Conditions for an energy difference from 2-RDM bounds: the π electrons of the molecule C=CC(=N)F

The molecule C₃H₄FN (SMILES C=CC(=N)F, with its heavy atoms numbered from the left). Bond lengths in Å: C1–C2 1.33; C3–N 1.25. We keep 6 electrons in 5 localized RHF/6-31G orbitals, and freeze the other 32. Filled in the mean field: 1 = p(F), 2 = π(C3–N), 3 = π(C1–C2). Empty: 4 = π*(C1–C2), 5 = π*(C3–N).

H = Σ h_pq E_pq + ½ Σ (pq|rs)(E_pq E_rs − δ_qr E_ps), where E_pq = a_p†a_q + b_p†b_q, and a and b annihilate up and down electrons. Our bounds are for this finite model, defined by these rounded integrals, with h_pq = h_qp, (pq|rs) = (qp|rs) = (rs|pq) and all others zero. Repulsion integrals under 5 were replaced by their mean field. All energies are in millihartree.
h11 = −2502, h22 = −1953, h33 = −1711, h44 = −1376, h55 = −1691, h12 = −84, h13 = −32, h15 = 52, h23 = −106, h24 = −23, h25 = −148, h34 = 118, h35 = −70, h45 = 43
(11|11) = 876, (11|22) = 275, (11|33) = 207, (11|44) = 200, (11|55) = 329, (22|22) = 503, (22|33) = 216, (22|44) = 212, (22|55) = 494, (33|33) = 442, (33|44) = 456, (33|55) = 246, (44|44) = 498, (44|55) = 239, (55|55) = 527
(15|15) = 29, (23|23) = 7, (24|24) = 10, (25|25) = 149, (34|34) = 135, (35|35) = 17, (45|45) = 10
(11|15) = −111, (11|23) = 15, (11|24) = 9, (11|25) = 57, (11|34) = −13, (11|35) = 22, (11|45) = 6, (22|12) = −5, (22|13) = 6, (22|15) = 34, (22|23) = 14, (22|24) = 41, (22|25) = −46, (22|34) = −38, (22|35) = 43, (22|45) = −11, (33|12) = 7, (33|13) = −5, (33|15) = 7, (33|24) = −27, (33|25) = 44, (33|34) = −16, (33|35) = −38, (33|45) = 21, (44|12) = 6, (44|13) = −6, (44|15) = 6, (44|23) = −8, (44|24) = −32, (44|25) = 38, (44|34) = 9, (44|35) = −42, (44|45) = 19, (55|13) = 7, (55|15) = 30, (55|23) = 22, (55|24) = 35, (55|25) = 7, (55|34) = −47, (55|35) = 45
(12|25) = 23, (15|25) = −6, (15|34) = −5, (23|25) = 21, (23|34) = −18, (23|35) = 6, (24|25) = −16, (24|34) = −12, (24|35) = 9, (25|34) = −7, (25|45) = 22, (34|45) = −25, (35|45) = −5

Let Δ be the energy of the lowest doublet with 7 electrons less that of the lowest singlet with 6, which is the energy of attaching an electron within these orbitals. The difference of two lower bounds only estimates Δ. A rigorous window takes each lower bound against the other state's upper bound, so its width is the sum of the two gaps. Which conditions narrow it? The variational 2-RDM (two-electron reduced density matrix) lower bound, or bootstrap, is a semidefinite program. Its unknowns are the one- and two-body moments (expectation values), and it minimizes ⟨H⟩ under conditions that the true state meets. The moments that it finds, the minimizer, need not be those of any state. They can be taken real, and averaged over spin rotations. For an open shell, averaging over rotations makes the program smaller but the bound weaker. We start with the sum rules ⟨N⟩ = 6, ⟨E_pq N⟩ = 6⟨E_pq⟩ and ⟨S²⟩ = 0 for the singlet, or ⟨N⟩ = 7, ⟨E_pq N⟩ = 7⟨E_pq⟩ and ⟨S²⟩ = ¾ for the doublet, and with ⟨O†O⟩ ≥ 0 for every O that removes two electrons (the P condition), adds two (Q) or moves one (G). At each step we try further conditions, going on to larger ones, up to a limit, if none gains much. We shortlist them by their results, and from that list keep for both states the cheapest that narrows the window at least two thirds as much as the best. Where a cost differs between the states we give the larger.

For orbital 1, say, α1 = a1†a1, β1 = b1†b1, α1′ = 1 − α1, n1 = E11, m1 = 2 − n1, q1 = n1 − 1, S1 is its spin, and z1, s1 and d1 project on zero, single and double occupation. Numbers are computed in floating point unless they are called proved. Proved bounds are rounded outwards. Unproved energies and gains can be off by 1 in their last digit, as we round them so that they add up. Working uses the printed numbers, an expectation value given without working uses the unrounded moments, and a 0 may be a small number rounded.

The upper bounds come from trial states. Their main configurations are given as the number of electrons in each orbital, with their weights rounded down.
With 6 electrons, the lowest singlet eigenvector is at −7793.431, with 22200 91.5%, 22020 3.7%, 20202 3.4%, 20211 0.31%, 21111 0.23%, 21120 0.21%.
With 7 electrons, the lowest doublet eigenvector is at −7626.156, with 22210 57.2%, 22201 37.9%, 22111 1.3%, 22021 1.0%, 20212 0.99%, 22120 0.59%.
They put Δ at 167.275.

Step 1. P, Q and G leave gaps of 1.198 and 4.951. So the difference of the two lower bounds has an error of −3.753, and the window on Δ has width 6.149.

We look at the singlet. We show a few of the moments, rounded, in units of 10⁻⁴. We mostly pick ones that differ a lot from the trial state's, or that a test below depends on.
moment | meaning | trial state | minimizer
m2m3 | holes in π(C3–N) times holes in π(C1–C2) | 105 | 341
m2n4 | holes in π(C3–N) times electrons in π*(C1–C2) | 197 | 419
m3n5 | holes in π(C1–C2) times electrons in π*(C3–N) | 102 | 350
n4n5 | electrons in π*(C1–C2) times electrons in π*(C3–N) | 121 | 354
E53² | a pair from π(C1–C2) to π*(C3–N) | −151 | −755
E42E53 | electrons from π(C3–N) to π*(C1–C2) and from π(C1–C2) to π*(C3–N) | −928 | −1360
E52E34 | electrons from π(C3–N) to π*(C3–N) and from π*(C1–C2) to π(C1–C2) | −54 | −152
Against the trial state, the minimizer changes the terms of H that move no electrons by +0.97. Among the others, it saves most on moving two electrons from π(C3–N) and π(C1–C2) to π*(C1–C2) and π*(C3–N) (−1.10), then a pair from π(C1–C2) to π*(C3–N) (−1.03), then a pair from π(C3–N) to π*(C3–N) (−0.51).
With K = n4 + n5 electrons excited, ⟨K(K − 1)⟩/⟨K⟩ would be 1 for double excitations alone. It is 1.06 in the trial state and 1.35 in the minimizer, whose excitations come in larger bunches.

To find the numbered tests, we scan thousands of simple inequalities at the minimizer, and pick a few that it breaks, favouring short ones with a large estimated gain.

Erdahl's T1 condition is ⟨O†O + OO†⟩ ≥ 0 for any sum O of products of three annihilators. The three-body terms cancel.
(1) This tests the amplitude for moving two electrons from π(C3–N) and π*(C1–C2) to π(C1–C2) and π*(C3–N) with the T1 operators u = a3a4b5, v = b3a4a5 and w = a2a4b4, writing (u,v) for ⟨u†v + vu†⟩.
(u,u) = ⟨α3α4β5 + α3′α4′β5′⟩ = ⟨½ m3 − ¼ m3n4 − ¼ m3n5 + ¼ n4n5 + ⅓ S3·S4 − ⅓ S3·S5 − ⅓ S4·S5⟩ = ½(856) − ¼(1670) − ¼(350) + ¼(354) + ⅓(2) − ⅓(−8) − ⅓(−26) = 23.5
(v,v) = ⟨β3α4α5 + β3′α4′α5′⟩ = ⟨½ m3 − ¼ m3n4 − ¼ m3n5 + ¼ n4n5 − ⅓ S3·S4 − ⅓ S3·S5 + ⅓ S4·S5⟩ = ½(856) − ¼(1670) − ¼(350) + ¼(354) − ⅓(2) − ⅓(−8) + ⅓(−26) ≈ 4.8
(w,w) = ⟨α2α4β4 + α2′α4′β4′⟩ = ⟨½ m2 + d4 − ½ m2n4⟩ = ½(856) + 421 − ½(419) = 639.5
(u,v) = ⟨−a3†b5†b3a5⟩ = ⟨⅔ S3·S5⟩ = ⅔(−8) ≈ −5.3
(u,w) = ⟨a3†b5†b4a2⟩ = ⟨⅓ E32E54 + ⅙ E52E34⟩ = ⅓(−392) + ⅙(−152) = −156
(v,w) = ⟨−a5†b3†b4a2⟩ = ⟨−⅙ E32E54 − ⅓ E52E34⟩ = −⅙(−392) − ⅓(−152) = 116
For O = 3u − 3v + w, (O,O) = 9(23.5) + 9(4.8) + 639.5 − 18(−5.3) + 6(−156) − 6(116) ≈ −642, which is impossible. The trial state gives 274.

We look at the doublet.
moment | meaning | trial state | minimizer
s4 | π*(C1–C2) singly occupied | 6008 | 6124
m3q4 | holes in π(C1–C2) times excess electrons in π*(C1–C2) | 256 | 339
q4q5 | excess electrons in π*(C1–C2) times excess electrons in π*(C3–N) | −93 | 136
S4·S5 | spin correlation of π*(C1–C2) and π*(C3–N) | −11 | −71
E52² | a pair from π(C3–N) to π*(C3–N) | −1514 | −1850
Against the trial state, the minimizer changes the terms of H that move no electrons by +1.00. Among the others, it saves most on moving a pair from π(C3–N) to π*(C3–N) (−5.02), then a pair from π(C1–C2) to π*(C1–C2) (−4.75).

(2) An odd number of electrons in π(C3–N) and π(C1–C2) leaves a net spin. With Y = m2 + m3 − 2 q4 − 1 and T = S2 + S3, Y + 2Tz is odd, so its square is at least 1, and averaging over rotations gives 3Y² + 4T² ≥ 3.
⟨Y²⟩ = ⟨5 − m2 − m3 + 4 q4 + 2 z2 + 2 z3 − 4 s4 + 2 m2m3 − 4 m2q4 − 4 m3q4⟩ = 50000 − 334 − 446 + 4(−3627) + 2(152) + 2(170) − 4(6124) + 2(51) − 4(49) − 4(339) = 9410
⟨T²⟩ = ⟨¾ s2 + ¾ s3 + 2 S2·S3⟩ = ¾(31) + ¾(107) + 2(1) = 105.5
⟨3Y² + 4T² − 3⟩ = 3(9410) + 4(105.5) − 30000 = −1348, which is impossible. The trial state gives 1079.

(3) This tests the amplitude for moving an electron from π(C1–C2) to π*(C1–C2) with the T1 operators u = a3a4b4 and v = a3b3a4.
(u,u) = ⟨α3α4β4 + α3′α4′β4′⟩ = ⟨½ + ½ q4 − ½ s4 − ½ m3q4⟩ = 5000 + ½(−3627) − ½(6124) − ½(339) = −45, which is already impossible
(v,v) = ⟨α3β3α4 + α3′β3′α4′⟩ = ⟨½ − ½ m3 + ½ q4 + z3 − ½ m3q4⟩ = 5000 − ½(446) + ½(−3627) + 170 − ½(339) = 2964
(u,v) = ⟨b4†b3α3′ − b4†b3α4⟩ = ⟨−½ E43n4 + ½ E43m3⟩ = −½(−503) + ½(−59) = 222
For O = 12u − v, (O,O) = 144(−45) + 2964 − 24(222) = −8844, which is impossible. The trial state gives 2173. Mixing in 8844/11017 ≈ 80% of the trial state would repair it, so alone it can close at most that much of the gap.

Braces limit O to some orbitals. Doublet or quartet limits O to that spin. We can ask that a few orbitals have a positive reduced density matrix, with only the electron numbers and spins that the other orbitals can complete. Its higher moments are new unknowns, shared with any other condition on those orbitals.
A condition's cost is its number of Lagrange multipliers: one for an equation or inequality, and r(r + 1)/2 for each spin block with r rows, which makes 1000 for P, Q and G. Its gain is the rise in the bound when we add it and solve again.
To search for good orbitals for a type of condition, we estimate the gains of many choices for one state, solve with up to three of the most promising, and list the best for that state. Other candidates may just take the orbitals of a numbered test. In all we solve with 12 conditions, and list 8.
condition | cost | singlet's gain | doublet's gain | error | width
(3) alone | 1 | 0.000 | 1.156 | −2.597 | 4.993
(3) with any coefficients | 3 | 0.000 | 1.157 | −2.596 | 4.992
(1) with any coefficients | 6 | 0.260 | 0.000 | −4.013 | 5.889
(2) for every choice of orbitals | 30 | 0.000 | 0.929 | −2.824 | 5.220
T1 on {2,3,4} | 37 | 0.019 | 1.672 | −2.100 | 4.458
quartet T1 | 55 | 0.000 | 0.000 | −3.753 | 6.149
density matrix of {3,4,5} | 91 | 0.490 | 3.122 | −1.121 | 2.537
density matrix of {2,3,4} | 91 | 0.408 | 3.364 | −0.797 | 2.377
We keep the density matrix of {2,3,4}, and the gaps become 0.790 and 1.587.

Step 2. The doublet has the larger gap.
moment | meaning | trial state | minimizer
m2 | holes in π(C3–N) | 273 | 293
m2q5 | holes in π(C3–N) times excess electrons in π*(C3–N) | 205 | 230
S4·S5 | spin correlation of π*(C1–C2) and π*(C3–N) | −11 | 15
E43² | a pair from π(C1–C2) to π*(C1–C2) | −1240 | −1330
E52² | a pair from π(C3–N) to π*(C3–N) | −1514 | −1627

T2 is like T1, but for products of a creator followed by two annihilators. The negative eigenvalues of the whole T1 matrix, over spin orbitals, add up to −273 in those units, with most weight on products of the orbitals 245 (27%), 345 (15%), 255 (13%) and 344 (10%). Those of T2 add up to −1341, led by 3†35 (9%), 5†45 (8%), 5†35 (6%) and 5†34 (5%).

(4) An odd number of electrons in π(C3–N), π(C1–C2), π*(C1–C2) and π*(C3–N) leaves a net spin. With Y = m2 + m3 − q4 − q5 − 1 and T = S2 − S3 + S4 − S5, Y + 2Tz is odd, so 3Y² + 4T² ≥ 3.
⟨Y²⟩ = ⟨3 − m2 − m3 + 2 q4 + 2 q5 + 2 z2 + 2 z3 − s4 − s5 + 2 m2m3 − 2 m2q4 − 2 m2q5 − 2 m3q4 − 2 m3q5 + 2 q4q5⟩ = 17
⟨T²⟩ = ⟨¾ s2 + ¾ s3 + ¾ s4 + ¾ s5 − 2 S2·S3 + 2 S2·S4 − 2 S2·S5 − 2 S3·S4 + 2 S3·S5 − 2 S4·S5⟩ = 7434
⟨3Y² + 4T² − 3⟩ = 3(17) + 4(7434) − 30000 = −213, which is impossible. The trial state gives 164. So alone it can close at most 213/377 ≈ 56% of the gap.

Three sets in braces give the orbitals for each of O's three factors.
We solve with 10 conditions, and list 5.
condition | cost | singlet's gain | doublet's gain | error | width
(4) alone | 1 | 0.000 | 0.065 | −0.732 | 2.312
(4) for every choice of orbitals | 15 | 0.000 | 0.065 | −0.732 | 2.312
T1 on {2,4,5} | 37 | 0.000 | 0.125 | −0.672 | 2.252
density matrix of {3,4,5} | 91 | 0.267 | 0.845 | −0.219 | 1.265
T1 on {2,5}{2,3,4}{3,4,5} | 181 | 0.474 | 0.890 | −0.381 | 1.013
We keep the density matrix of {3,4,5}, and the gaps become 0.523 and 0.742.

Step 3. The doublet has the larger gap.
moment | meaning | trial state | minimizer
q5 | excess electrons in π*(C3–N) | −5654 | −5611
S2·S4 | spin correlation of π(C3–N) and π*(C1–C2) | −36 | −44
S2·S5 | spin correlation of π(C3–N) and π*(C3–N) | −8 | −1
E42 | an electron from π(C3–N) to π*(C1–C2) | −442 | −481
E52² | a pair from π(C3–N) to π*(C3–N) | −1514 | −1545

We solve with 6 conditions, and list 4.
condition | cost | singlet's gain | doublet's gain | error | width
T1 on {2,4,5} | 37 | 0.001 | 0.000 | −0.220 | 1.264
T1 on {1,2,3} | 37 | 0.000 | 0.000 | −0.219 | 1.265
quartet T1 | 55 | 0.000 | 0.000 | −0.219 | 1.265
T1 on {3,4}{2,3,5}{2,4,5} | 181 | 0.335 | 0.323 | −0.231 | 0.607
We keep T1 on {3,4}{2,3,5}{2,4,5}, and the gaps become 0.188 and 0.419.

T2′ extends T2 by letting each of its two squares add its own single annihilators, on any of the same orbitals, to O.
For comparison, P, Q and G would leave 0.049 and 0.674 with all of T1 at a cost of 875, or 0.000 and 0.127 with all of T2′ at a cost of 10455.

For the member of the multiplet with Sz = S, which S₊ annihilates, instead of the average over rotations, P, Q and G alone would cost 2795 and leave an energy gap of 0.012 for the doublet.

For the conditions that we kept, the Lagrange multipliers write H as a constant plus terms with nonnegative expectation values (a sum-of-squares certificate, too long to print). Rounding them and the trial states, checking in exact arithmetic and rounding the result outwards proves −7793.619 ≤ E(singlet) ≤ −7793.431 and −7626.575 ≤ E(doublet) ≤ −7626.156.
So 166.856 ≤ Δ ≤ 167.463.